Frustrating spins 1/2 on a 6-site fragment of the face-centred cubic lattice

All 6 sites have spin s = 1/2. H = Σ J Sᵢ·Sⱼ over 9 bonds:
J = 1 on 1–2, 1–3, 2–4, 3–4, 4–5, 4–6
J = x on 1–4, 2–6, 3–6
As x rises from 0, bound the first point x* at which the ground state's total spin changes.

Bounds are rounded outwards (lower ones down, upper ones up), and the intercepts and slopes of the states' lines are rounded up. Percentages come from the printed bounds.

Write H = A + xB. For x ≤ 0, Lieb–Mattis applies to the sublattices {1,4} and {2,3,5,6}, of spins 2×1/2 = 1 and 4×1/2 = 2, so S = 1. Let E be the lowest energy with S = 1, and F that of the other 3 sectors. Certified diagonalization (<0.1 s) gives, at x = 0:
S | multiplets | energy ≥ | slope ⟨B⟩ ≤
0 | 5 | −2.001 | 0.251
1 | 9 | −2.430 | 0.608
2 | 5 | −1.119 | 0.536
3 | 1 | 1.499 | 0.751

Split B into solvable pieces, with S(…) summing spins:
  S₆·S(2,3) ≥ −(1/2)×(1 + 1) = −1
  S₁·S₄ ≥ −(1/2)×(1/2 + 1) = −0.75
So B ≥ −1 − 0.75 = −1.75. By Weyl, F ≥ −2.001 − 1.75x while E's state at x = 0 gives E ≤ −2.429 + 0.608x, so x* ≥ 0.428/2.358 ≥ 0.181.

E and F are concave, so they lie above their chords and below their states' lines ⟨A⟩ + x⟨B⟩. The spin holds while one of E's lines is under F's chords, and has changed once one of F's lines is under E's chords. A coarse scan first finds the spin changed at x = 0.5, so start there.
x = 0.5: E ≥ −2.183 with line −2.337 + 0.311x, and F ≥ −2.285 (S = 0) with line −1.852 − 0.863x.
  −2.337 + 0.311x minus F's chord is −0.336 at 0 and 0.1035 at 0.5, so x* ≥ 0.5×0.336/0.4395 ≥ 0.382.
  −1.852 − 0.863x minus E's chord is 0.578 at 0 and −0.1005 at 0.5, so x* ≤ 0.5×0.578/0.6785 ≤ 0.426.
x = 0.4: E ≥ −2.219 with line −2.382 + 0.411x, and F ≥ −2.201 (S = 0) with line −1.868 − 0.828x.
  [0, 0.4] is safe: at worst, at 0.4, −2.217 < −2.201.
  −2.382 + 0.411x minus F's chord is −0.0166 at 0.4 and 0.1085 at 0.5, so x* ≥ 0.4 + 0.1×0.0166/0.1251 ≥ 0.4132.
  −1.868 − 0.828x minus E's chord is 0.0198 at 0.4 and −0.099 at 0.5, so x* ≤ 0.4 + 0.1×0.0198/0.1188 ≤ 0.4167.
x = 0.418: E ≥ −2.2113 with line −2.3762 + 0.3947x, and F ≥ −2.215 (S = 0) with line −1.8654 − 0.8362x.
  −2.3762 + 0.3947x minus F's chord is −0.01732 at 0.4 and 0.0037846 at 0.418, so x* ≥ 0.4 + 0.018×0.01732/0.0211046 ≥ 0.4147.
  −1.8654 − 0.8362x minus E's chord is 0.01912 at 0.4 and −0.0036316 at 0.418, so x* ≤ 0.4 + 0.018×0.01912/0.0227516 ≤ 0.4152.

So 0.4147 ≤ x* ≤ 0.4152. The width is 0.12% of the lower end, and Weyl's bound reached 44% of that end. To first order in x, S = 0 would cross at (−2.001 + 2.43)/(0.608 − 0.251) ≈ 1.20. Classical spins start to cant near 0.310. Further diagonalization finds a ground state with S = 0 at x = 0.416, 0.5, 1, 1.5, 2, 3, 5 and 10.